Ising model on the checkerboard lattice, with J₁, J₂, W₁, W₂ and h

The infinite checkerboard lattice consists of the integer points (x, y) with x + y odd, with metric R² = x² + y². Only symmetries that also keep the grid of points with x and y both even count. Each site has a spin σ = ±1, and H = Σ J σᵢσⱼ + Σ W σᵢσⱼσₖ − Σ h σᵢ, counting each pair once, with couplings labelled by symmetry class. W₁ acts on every image of the right triangle (−1,0), (1,0), (0,1) (2 per site). W₂ acts on every image of the right triangle (1,0), (0,1), (2,1) (2 per site).

class | R² | example | pairs per site
1 | 2 | (1,0) to (0,1) | 2
2 | 4 | (−1,0) to (1,0) | 1

Bound the ground-state energy per site, E₀, for (J₁, J₂, W₁, W₂, h) = (8, 9, 3, −1, 1), (4, 4, 2, 2, 3), (3, 1, −1, 1, 14), (3, 2, 1, −1, 7) and (−6, 4, −1, −2, 1).

With spatial averages M = ⟨σ⟩, C = ⟨σᵢσⱼ⟩ and T = ⟨σᵢσⱼσₖ⟩, the energy per site is E = 2J₁C₁ + J₂C₂ + 2W₁T₁ + 2W₂T₂ − hM. An inequality that holds in every state of a small cluster can be averaged over all the cluster's symmetry images. That makes it a linear constraint on these moments in any configuration, periodic or not. Below, a, b, c, … are the values on a cluster's sites, in order, and brackets give the classes of their pairs. Each step adds a constraint that the last optimum violates, and minimizes E again. The steps were picked from a wider search, with the final certificate known.

For (8, 9, 3, −1, 1), E = −M + 16C₁ + 9C₂ + 6T₁ − 2T₂. Term by term, E ≥ −34 at the moments (M, C₁, C₂, T₁, T₂) = (1, −1, −1, −1, 1).
On the pair a (−1,0), b (1,0) [in class 2], L₁ = ⟨(1−a)(1−b)⟩ = 1 − 2M + C₂ ≥ 0. It was −2 at the last optimum; now linear programming gives E ≥ −33 at (0, −1, −1, −1, 1).
On the right triangle a (−1,0), b (1,0), c (0,1) [ac, bc in class 1; ab in 2], ⟨(a+b+c)²⟩ = 3 + 4C₁ + 2C₂ ≥ 1, as the sum is odd, so L₂ = 1 + 2C₁ + C₂ ≥ 0. It was −2; now E ≥ −17 at (0, 0, −1, −1, 1).
On (−1,0), (1,0), (0,1) [ac, bc in 1; ab in 2; abc in T₁], L₃ = ⟨(1−a)(1−b)(1+c)⟩ = 1 − M − 2C₁ + C₂ + T₁ ≥ 0. It was −1; now E ≥ −50/3 at (1/3, −1/3, −1/3, −1, 1).
On (1,0), (0,1), (2,1), add these lines, whose means follow the arrows:
  −(b + c) → −2M
  ab + ac → 2C₁
  −2abc → −2T₂
Over 2³ states the least sum is −2, so L₄ = 1 − M + C₁ − T₂ ≥ 0. It was −2/3; now E ≥ −82/5 at (−1/5, −1/5, −3/5, −1, 1).
On the sites of L₃, L₅ = ⟨(1+a)(1+b)(1+c)⟩ = 1 + 3M + 2C₁ + C₂ + T₁ ≥ 0. It was −8/5; now E ≥ −46/3 at (1/3, −1/3, −1/3, −1, 1/3).
On the square a (0,−1), b (−1,0), c (1,0), d (0,1) [ab, ac, bd, cd in 1; ad, bc in 2], ⟨(a+b+c+d−1)²⟩ = 5 − 8M + 8C₁ + 4C₂ ≥ 1, so L₆ = 1 − 2M + 2C₁ + C₂ ≥ 0. It was −2/3; now E ≥ −62/5 at (1/5, −1/5, −1/5, −1, 3/5).
On the square a (0,−1), b (−1,0), c (1,0), d (0,1), add:
  a + b + c + d → 4M
  2(ab + ac + bd + cd) → 8C₁
  2(ad + bc) → 4C₂
  3(abc + abd + acd + bcd) → 12T₁
Over 2⁴ states the least sum is −4, so L₇ = 1 + M + 2C₁ + C₂ + 3T₁ ≥ 0. It was −12/5; now E ≥ −11 at (0, 0, −1, 0, 1).
On the square a (1,0), b (0,1), c (2,1), d (1,2), add:
  ab + ac + bd + cd → 4C₁
  −2(abc + abd + acd + bcd) → −8T₂
Over 2⁴ states the least sum is −4, so L₈ = 1 + C₁ − 2T₂ ≥ 0. It was −1; now E ≥ −10 at (0, 0, −1, 0, 1/2).
The certificate is E + 10 = 2L₅ + (25/6)L₆ + (4/3)L₇ + L₈ + (3/2)(1 + C₂), in which no term is negative. From above, a search of periodic cells suggests σ = −1 only where 2x + y ≡ 0, 1, 2, 5 mod 8 (8-site cell). Per cell 8 of 16 and 8 of 8 pairs are antiparallel, which matches the optimum, so E₀ = −10.
Relative to the ordering energy (a uniformly random configuration’s energy minus this one’s), 10, the gap went 240%, 230%, 70%, 67%, 64%, 53%, 24%, 10%, 0, and dropping one constraint reopens it to 20% (L₇) or 10% (L₈). Dropping just L₅ or L₆ costs nothing. The simpler choice of σ = −1 only where x ≡ 0 mod 2 (2-site cell) has moments (0, −1, 1, 0, 0), so the certificate's nonzero term is 1 + C₂ = 2, and it lies (3/2)·2 = 3 above the lower bound.

For (4, 4, 2, 2, 3), E = −3M + 8C₁ + 4C₂ + 4T₁ + 4T₂. With L₁ to L₈, E ≥ −8 at (0, −1, 1, 0, −1).
On the sites of L₈, add:
  ab + ac + bd + cd → 4C₁
  2(abc + abd + acd + bcd) → 8T₂
Over 2⁴ states the least sum is −4, so L₉ = 1 + C₁ + 2T₂ ≥ 0. It was −2; now E ≥ −6 at (0, 0, −1, 0, −1/2).
The certificate is E + 6 = (1/4)L₃ + 2L₆ + (5/4)L₇ + 2L₉ + (1/2)(1 + C₂). Take σ = −1 only where 2x + y ≡ 0, 1, 5, 6 mod 8 (8-site cell). Per cell 8 of 16 and 8 of 8 pairs are antiparallel, which matches the optimum, so E₀ = −6.
Relative to the ordering energy, 6, the gap went 33%, 0, and dropping one constraint reopens it to 23% (L₆), 43% (L₇) or 33% (L₉). Dropping just L₃ costs nothing. For general couplings the multipliers are (2W₁ + W₂ + h − 2J₁)/4 on L₃, (2J₁ − W₂ + 2h)/6 on L₆, (2J₁ + 6W₁ − W₂ − h)/12 on L₇, W₂ on L₉ and (2J₂ − 2W₁ − h)/2 on (1 + C₂). Varying W₁ alone, the proof holds for 3/2 ≤ W₁ ≤ 5/2. Above 5/2 the structure is beaten by σ = −1 only at (0,1), with periods (2,2), (2,−2) (4-site √2×√2 cell), with moments (1/2, 0, 0, −1/2, −1/2).

For (3, 1, −1, 1, 14), E = −14M + 6C₁ + C₂ − 2T₁ + 2T₂. With L₁ to L₉, E ≥ −16 at (1, 0, 1, 1, −1/2).
On (1,0), (0,1) [in class 1], L₁₀ = ⟨(1−a)(1−b)⟩ = 1 − 2M + C₁ ≥ 0. It was −1; now E ≥ −11 at (1, 1, 1, 1, −1).
On the sites of L₄, add:
  −(b + c) → −2M
  −(ab + ac) → −2C₁
  2abc → 2T₂
Over 2³ states the least sum is −2, so L₁₁ = 1 − M − C₁ + T₂ ≥ 0. It was −2; now E ≥ −10 at (1/2, 0, 0, 1, −1/2).
On the sites of L₃, L₁₂ = ⟨(1−a)(1−b)(1−c)⟩ = 1 − 3M + 2C₁ + C₂ − T₁ ≥ 0. It was −3/2; now E ≥ −8 at (1/2, 0, 1, 1/2, −1/2).
The certificate is E + 8 = (1/4)L₉ + (13/4)L₁₀ + (3/2)L₁₁ + 2L₁₂ + (1 − C₂). Take σ = −1 only where y ≡ 0 mod 4 (4-site cell). Per cell 4 of 8 and 0 of 4 pairs are antiparallel, which matches the optimum, so E₀ = −8.
Relative to the ordering energy, 8, the gap went 100%, 38%, 25%, 0, and dropping one constraint reopens it to 4.2% (L₉), 38% (L₁₀), 38% (L₁₁) or 25% (L₁₂). As M = 1/2 + (1/8)L₉ − (3/8)L₁₀ − (1/4)L₁₁, any configuration within ε of E₀ has 1/2 − (1/6)ε ≤ M ≤ 1/2 + (1/2)ε.

For (3, 2, 1, −1, 7), E = −7M + 6C₁ + 2C₂ + 2T₁ − 2T₂. With L₁ to L₁₂, E ≥ −11/2 at (1/2, 0, 0, −1/2, 1/2).
The certificate is E + 11/2 = (3/8)L₃ + 2L₄ + (13/12)L₆ + (13/24)L₇ + (3/2)L₁₀. Take σ = −1 only where y ≡ 1 mod 4 (4-site cell). Per cell 4 of 8 and 2 of 4 pairs are antiparallel, which matches the optimum, so E₀ = −11/2.
Relative to the ordering energy, 11/2, dropping one constraint reopens the gap to 17% (L₇) or 27% (L₁₀). Dropping just L₃, L₄ or L₆ costs nothing. For general couplings the multipliers are (2J₂ + 2W₁ + h − 4J₁ − 2W₂)/8 on L₃, −2W₂ on L₄, (4J₁ + 10J₂ − 10W₁ + 2W₂ − h)/12 on L₆, (4J₁ − 2J₂ + 14W₁ + 2W₂ − h)/24 on L₇ and (2W₁ + 2W₂ + h − 2J₂)/2 on L₁₀. Varying h alone, the proof holds for 4 ≤ h ≤ 20. Below 4 the structure is beaten by σ = −1 only where x ≡ 0 mod 2 (2-site cell), with moments (0, −1, 1, 0, 0). Above 20 it is beaten by σ = +1 everywhere, with moments (1, 1, 1, 1, 1).

For (−6, 4, −1, −2, 1), E = −M − 12C₁ + 4C₂ − 2T₁ − 4T₂. With L₁ to L₁₂, E ≥ −21 at (−1, 1, −1, 1, 1).
On the sites of L₂, (a+b−c)² ≥ 1 gives L₁₃ = 1 − 2C₁ + C₂ ≥ 0. It was −2; now E ≥ −15 at (1, 1, 1, 1, 1).
The certificate is E + 15 = (1/2)L₁ + (7/2)L₁₃ + 5(1 − C₁) + 2(1 − T₁) + 4(1 − T₂). Take σ = +1 everywhere. Per cell 0 of 4 and 0 of 2 pairs are antiparallel, which matches the optimum, so E₀ = −15.
Relative to the ordering energy, 15, the gap went 40%, 0, and dropping one constraint reopens it to 40% (L₁₃). Dropping just L₁ costs nothing. As M = 1 − (1/2)L₁ + (1/2)L₁₃ − (1 − C₁), and M ≤ 1 always, any configuration within ε of E₀ has 1 − ε ≤ M ≤ 1.

The searches whose results were kept took 0.7 s.